Ground-state bootstrap of a pair of quartic oscillators

On the whole of ℝ², with ħ = 1, H = ½(p_x² + p_y²) + V and
  V = 0.1(x⁴ + y⁴) + 0.25(x² − y²)².
Bound the ground energy E₀ on both sides.

Bounds, including derived ones, are rounded outwards (lower ones down, upper ones up). Widths and growth factors come from the printed numbers, and keep two significant digits.

Expanded, V = 0.35x⁴ − 0.5x²y² + 0.35y⁴. The ground state is invariant under y → −y, x → −x and (x, y) → (y, x). The partial derivatives of V are
  V_x = 1.4x³ − xy²
  V_y = −x²y + 1.4y³
Stationarity, ⟨[H, O]⟩ = 0, gives
  O = xp_x: ⟨p_x²⟩ = 1.4⟨x⁴⟩ − ⟨x²y²⟩
So E₀ = ⟨ε⟩, with ε = 1.05x⁴ − 1.5x²y² + 1.05y⁴.

Every state has ⟨O†O⟩ ≥ 0, and the ground state also has ⟨O†[H, O]⟩ ≥ 0, as O cannot lower its energy. For O = ∂_x + W, with a polynomial W, these are ⟨P⟩ ≥ 0 and ⟨N⟩ ≥ 0, where
  P = xV_x + W² − W_x, N = ½V_xx − 2WV_x + 0.5|∇W|², and likewise in the other variables.

From below:
  O = ∂_x + 0.6x: P₁ = 1.4x⁴ − x²y² + 0.36x² − 0.6
  O = ∂_y + 0.6y: P₂ = −x²y² + 1.4y⁴ + 0.36y² − 0.6
  ε − 0.5P₁ − 0.5P₂ = 0.35x⁴ − 0.5x²y² + 0.35y⁴ − 0.18x² − 0.18y² + 0.6
This equals 0.42 + vᵀGv, where the positive pivots of G's Gaussian elimination show that it is a sum of squares:
  v = (y², x², 1), G = [0.35, −0.25, −0.09; −0.25, 0.35, −0.09; −0.09, −0.09, 0.18], pivots ≈ 0.35, 0.17, 0.018
Hence E₀ ≥ 0.42.

From above:
  O = ∂_x + 2.3x: N₃ = −6.44x⁴ + 4.6x²y² + 2.1x² − 0.5y² + 2.645
  O = ∂_y + 2.3y: N₄ = 4.6x²y² − 6.44y⁴ − 0.5x² + 2.1y² + 2.645
  −ε − 0.2N₃ − 0.2N₄ = 0.238x⁴ − 0.34x²y² + 0.238y⁴ − 0.32x² − 0.32y² − 1.058
This equals −1.84 + vᵀGv:
  v = (y², x², 1), G = [0.238, −0.17, −0.16; −0.17, 0.238, −0.16; −0.16, −0.16, 0.782], pivots ≈ 0.24, 0.12, 0.029
Hence E₀ ≤ 1.84.

From below:
  O = ∂_x + 0.706x + 0.341x³ − 0.263xy²: P₅ = 0.116281x⁶ − 0.179366x⁴y² + 0.069169x²y⁴ + 1.881492x⁴ − 1.371356x²y² − 0.524564x² + 0.263y² − 0.706
  O = ∂_x + 0.69x + 0.346x³ − 0.248xy²: N₆ = −0.9688x⁶ + 1.3864x⁴y² − 0.496x²y⁴ − 1.393278x⁴ + 1.245584x²y² + 0.030752y⁴ + 2.81622x² − 0.67112y² + 0.23805
  O = ∂_y + 0.706y − 0.263x²y + 0.341y³: P₇ = 0.069169x⁴y² − 0.179366x²y⁴ + 0.116281y⁶ − 1.371356x²y² + 1.881492y⁴ + 0.263x² − 0.524564y² − 0.706
  O = ∂_y + 0.69y − 0.248x²y + 0.346y³: N₈ = −0.496x⁴y² + 1.3864x²y⁴ − 0.9688y⁶ + 0.030752x⁴ + 1.245584x²y² − 1.393278y⁴ − 0.67112x² + 2.81622y² + 0.23805
  ε − 0.612P₅ − 0.0738N₆ − 0.612P₇ − 0.0738N₈ = 0.000333468x⁶ + 0.001729044x⁴y² + 0.001729044x²y⁴ + 0.000333468y⁶ − 0.0009186852x⁴ − 0.0053084544x²y² − 0.0009186852y⁴ + 0.001768788x² + 0.001768788y² + 0.82900782
This equals 0.82900782 + Σ vᵀGv:
  v = (xy², x³, x), G = [0.001469044, 0.000114522, −0.0013542272; 0.000114522, 0.000333468, −0.0004593426; −0.0013542272, −0.0004593426, 0.001768788], pivots ≈ 0.0015, 3.2×10⁻⁴, 1.3×10⁻⁴
  v = (y³, x²y, y), G = [0.000333468, 0.00013, −0.0004593426; 0.00013, 0.0015, −0.0013; −0.0004593426, −0.0013, 0.001768788], pivots ≈ 3.3×10⁻⁴, 0.0014, 2.7×10⁻⁴
Hence E₀ ≥ 0.82900782.

Give weight 1 to x and y and weight 2 to each momentum. Both conditions, for all O up to a total weight, and stationarity, for products of two such O, form a semidefinite program in the moments. Its least and greatest ⟨H⟩ bound E₀, and its duals are checked exactly. The width between the bounds is relative to the zero-point energy, E₀ − min V ≈ 0.842.

constraints | free moments | lower | upper | width | seconds
⟨V⟩ with position moments only | 3 | 0 | none | — | 0.02
weight 2, without ⟨O†[H, O]⟩ ≥ 0 | 3 | 0.438 | none | — | 0.02
weight 2 (8 operators) | 3 | 0.438 | 1.755 | 1.6 | 0.03
weight 3 (16 operators) | 6 | 0.8354 | 0.907 | 0.085 | 0.06
weight 4 (30 operators) | 10 | 0.84137 | 0.8436 | 0.0026 | 0.08
weight 5 (50 operators) | 15 | 0.8414996 | 0.8415069 | 8.7×10⁻⁶ | 0.1
weight 6 (80 operators) | 21 | 0.841500733 | 0.841500803 | 8.3×10⁻⁸ | 0.4

Trial states give E₀ ≤ 0.8484 (Hartree product) and E₀ ≤ 0.841500748 (44 oscillator states a variable). The bootstrap's upper bound passes the first at weight 4.

With constraints left out at weight 4, each bound's distance from the opposite end of the best interval, [0.841500733, 0.841500748], grows by the factor in brackets:

restriction | lower | upper
momenta appear in no product | 0.8296 (×91) | 1.755 (×440)
no product of two momenta | 0.84088 (×4.7) | 0.8438 (×1.1)
no O above weight 2 mixes variables | 0.8338 (×59) | 0.880 (×18)
⟨O†[H, O]⟩ ≥ 0 only to weight 3, stationarity kept | 0.8354 (×47) | 0.907 (×31)
⟨O†O⟩ only to weight 3 | 0.8361 (×41) | 0.872 (×15)

The same constraints bound other means. The further columns are uncertified.

mean of | certified at weight 4 | a loose optimum at weight 2, without ⟨O†[H, O]⟩ ≥ 0 | Hartree product state
x² | [0.4653, 0.4698] | 0.8550 | 0.46
x²y² | [0.2471, 0.2524] | 0.73 | 0.21
x⁴ | [0.5779, 0.5813] | 0.7310 | 0.56
p_x² | [0.5609, 0.5624] | 0.29 | 0.57

The loose optimum has ⟨x⁴⟩/⟨x²⟩² = 1.00, as if |x| took a single value, while the true ratio is in [2.618, 2.685]. The covariance of x² and y² is in [0.0263, 0.0359], so they are correlated. O = x − 0.07x³ + 0.07xy² has zero mean, ⟨O[H, O]⟩ ≤ 0.4478 and ⟨O²⟩ ≥ 0.4226, so E₁ − E₀ ≤ 1.060 (diagonalization gives 1.047).